Bose–Hubbard model on the Cairo pentagonal lattice at filling 1

Each site of the infinite Cairo pentagonal lattice holds any number of bosons, n = b†b. An A site (1/3 of all) has 4 AB bonds, and a B site has 2 AB bonds and 1 BB bond.
H = −Σ_AB K_ij − ½ Σ_BB K_ij + Σ u_i, with K_ij = b_i†b_j + h.c. and u = 6n(n − 1).
Bound e, the lowest energy per site at mean density ⟨n⟩ = 1.

Bounds and percentage ranges are rounded outwards (lower ends down, upper ends up). Gaps and other percentages come from the printed numbers.

Anderson's bound writes H as a sum of overlapping cluster Hamiltonians h, each at least its lowest level. A chemical potential handles the density: replacing u by v = u − 6n shifts e by −6. Each h conserves N = Σ n, so small N can be diagonalized (levels at or near the minimum are rounded down, to certified floors). For the tail of large N, h is bounded by a sum of one-site floors, since ±K_ij ≤ n_i + n_j.
An AB bond, from A to B, has h = −K₁₂ + ¼v₁ + 0.4v₂. On |0, 2⟩, |1, 1⟩, |2, 0⟩ it is [0, −√2, 0; −√2, −3.9, −√2; 0, −√2, 0]. For N = 0…3 the lowest levels are 0, −3.047, −4.7433, −4.31. For whole n the floor is 1.5n² − 4n ≥ 2n − 6 on A and 2.4n² − 5.8n ≥ 2n − 6 on B, so h ≥ 2N − 12, which is at least −4 from N = 4 on.
A BB bond has h = −½K₁₂ + 0.2(v₁ + v₂). On |1, 1⟩, |2, 0⟩ (symmetrized) it is [−2.4, −1; −1, 0]. For N = 0…2 the lowest levels are 0, −1.7, −2.7621. For whole n the floor is 1.2n² − 2.9n ≥ 0.7n − 2.4 on each end, so h ≥ 0.7N − 4.8, which is at least −2.7 from N = 3 on.
So e ≥ 6 + 4/3 × (−4.7433) + 1/3 × (−2.7621) ≥ −1.246.

For the star of bonds around an A site, let h be 0.83u − 3.18n at the centre, plus the mean of 0.78u − 1.12n − 2.6K over its 4 AB neighbours. For N = 0…7 the lowest levels are 0, −3.677, −4.626, −5.263, −5.6123, −5.608, −4.591, −3.079. For whole n the floor is 4.98n² − 10.76n ≥ 1.41n − 7.19 on the centre and 1.17n² − 2.1n ≥ 1.41n − 2.34 on each of 4 tips, so h ≥ 1.41N − 16.55, which is at least −5.27 from N = 8 on.
For the star of bonds around a B site, let h be 0.55u − 2.76n at the centre, plus the mean of 0.085u − 0.2n − 0.7K over its 2 AB neighbours, plus 0.06u − 0.26n − 0.25K for its BB neighbour. For N = 0…8 the lowest levels are 0, −2.872, −3.257, −3.525, −3.6603, −3.535, −3.243, −2.791, −2.141. For whole n the floor is 3.3n² − 7.01n ≥ 0.9n − 4.61 on the centre, 0.255n² − 0.705n ≥ 0.9n − 2.52 on each of 2 tips and 0.36n² − 0.87n ≥ 0.9n − 2.1 on one tip, so h ≥ 0.9N − 11.75, which is at least −3.65 from N = 9 on.
The stars add up to H with u replaced by u − 3.58n, so e ≥ 3.58 + 1/3 × (−5.6123) + 2/3 × (−3.6603) ≥ −0.731.

Trial states bound e from above. The best Gutzwiller product of one-site states that was found has probabilities P(0), P(1), … ≈ 0.108, 0.773, 0.116, 0.003, <0.001, … with |⟨b⟩| = 0.74 on A, and 0.083, 0.841, 0.075, 0.001, <0.001, … with |⟨b⟩| = 0.63 on B. From its unrounded amplitudes, on-site energy 1.1153 and hopping −1.389 give e ≤ −0.273. Products of clusters of 2 sites, holding 1/4 of the AB bonds and 1/2 of the BB bonds, give −0.318. Those of 4 sites, holding 9/16 of the AB bonds, give −0.369. A pair gas starts from n = 1 everywhere, with energy 0. Exciting a bond to (|2, 0⟩ + |0, 2⟩)/√2 costs Δ = 12, with matrix element τ = 2 and 1 on AB and BB bonds. Let ψ be the square root of a distribution that excites disjoint bonds with weight y² each, y = 0.15 and 0.076. As ψ ≥ 0 and no off-diagonal element of H is positive, other hops can be dropped, and a bond that is excited with probability w adds at most w(Δ − 2τ/y). The monomer–dimer recursion gives w ≥ 0.02014 and 0.005289. With 4/3 and 1/3 bonds per site that adds at most −0.419, so e ≤ −0.419.

In the table, a cluster's bonds first have equal weights within a class, each with its share of its ends. Then each u, n and bond gets its own weight. The chemical potential is optimized for every entry. Sectors up to the listed N (lower for a row's smaller clusters) are certified one by one, on symmetric states, which hold the lowest level by Perron–Frobenius. A double star is a bond and every bond that touches it. Gaps from the reweighted bounds to −0.419 are relative to T = 0.762, the size of the retained hopping energy in the pair gas.
clusters | sites | N ≤ | states in the largest sector | e ≥ (equal) | e ≥ (reweighted) | gap | seconds
bonds | 2, 2 | 24 | 25 | −1.246 | −1.243 | 108% | 0.2
stars | 5, 4 | 10 | 95 | −0.771 | −0.730 | 41% | 0.4
pentagons | 5 | 10 | 511 | −0.799 | −0.781 | 48% | 0.4
double stars | 7, 6 | 17 | 25038 | −0.732 | −0.644 | 30% | 23

Once averaged over the lattice's symmetries, a state has the same ⟨n⟩, ⟨u⟩ and ⟨K⟩ throughout each class, and reweighting exploits that. The optimum of the equally weighted double stars has these uncertified averages (leaving out a cluster whose bonds' best weights are nearly 0, where any missing share lies):
part | averages | its best share of the class's u or K
α: 1 B site of degree 3 | ⟨n⟩ = 1.00, ⟨u⟩ = 0.75 | 0.67
β: 1 A site of degree 4 | ⟨n⟩ = 1.02, ⟨u⟩ = 1.30 | 0.92
γ: 3 B sites of degree 1 | ⟨n⟩ = 0.99, ⟨u⟩ = 0.56 | 0.26
δ: 1 A site of degree 1 | ⟨n⟩ = 1.01, ⟨u⟩ = 0.66 | 0.07
ε: 1 B site of degree 1 | ⟨n⟩ = 0.99, ⟨u⟩ = 0.31 | 0.05
1 AB bond α–β | ⟨K⟩ = 0.84 | 0.37
3 AB bonds β–γ | ⟨K⟩ = 1.07 | 0.43
1 AB bond α–δ | ⟨K⟩ = 1.07 | 0.19
1 BB bond α–ε | ⟨K⟩ = 0.77 | 0.96
After reweighting, ⟨u⟩ = 0.69 on B sites, ⟨u⟩ = 1.14 on A sites, ⟨K⟩ = 1.01 on AB bonds and ⟨K⟩ = 0.82 on BB bonds. Leaving the weights of n, of u or of the bonds unoptimized gives −0.684, −0.720 or −0.695. With all weights free, also making equivalent sites agree on every P(n) up to n = 4 gives −0.643. Thus −0.643 ≤ e ≤ −0.419, and the Gutzwiller bound is too high by 19% to 49% of T.

With the hopping scaled by s, using reweighted stars:
s | e ≥ | Gutzwiller e ≤ | its largest |⟨b⟩|
1/4 | −0.034 | 0.000 | 0
1/2 | −0.153 | 0.000 | 0
3/4 | −0.383 | −0.022 | 0.47
5/4 | −1.178 | −0.682 | 0.84
3/2 | −1.701 | −1.179 | 0.89
2 | −2.892 | −2.323 | 0.95
As e is concave in s, the true hopping energy at s = 1 is at least (−2.892 + 0.419)/1 = −2.473 and at most (−0.419 + 0.153)/0.5 = −0.532.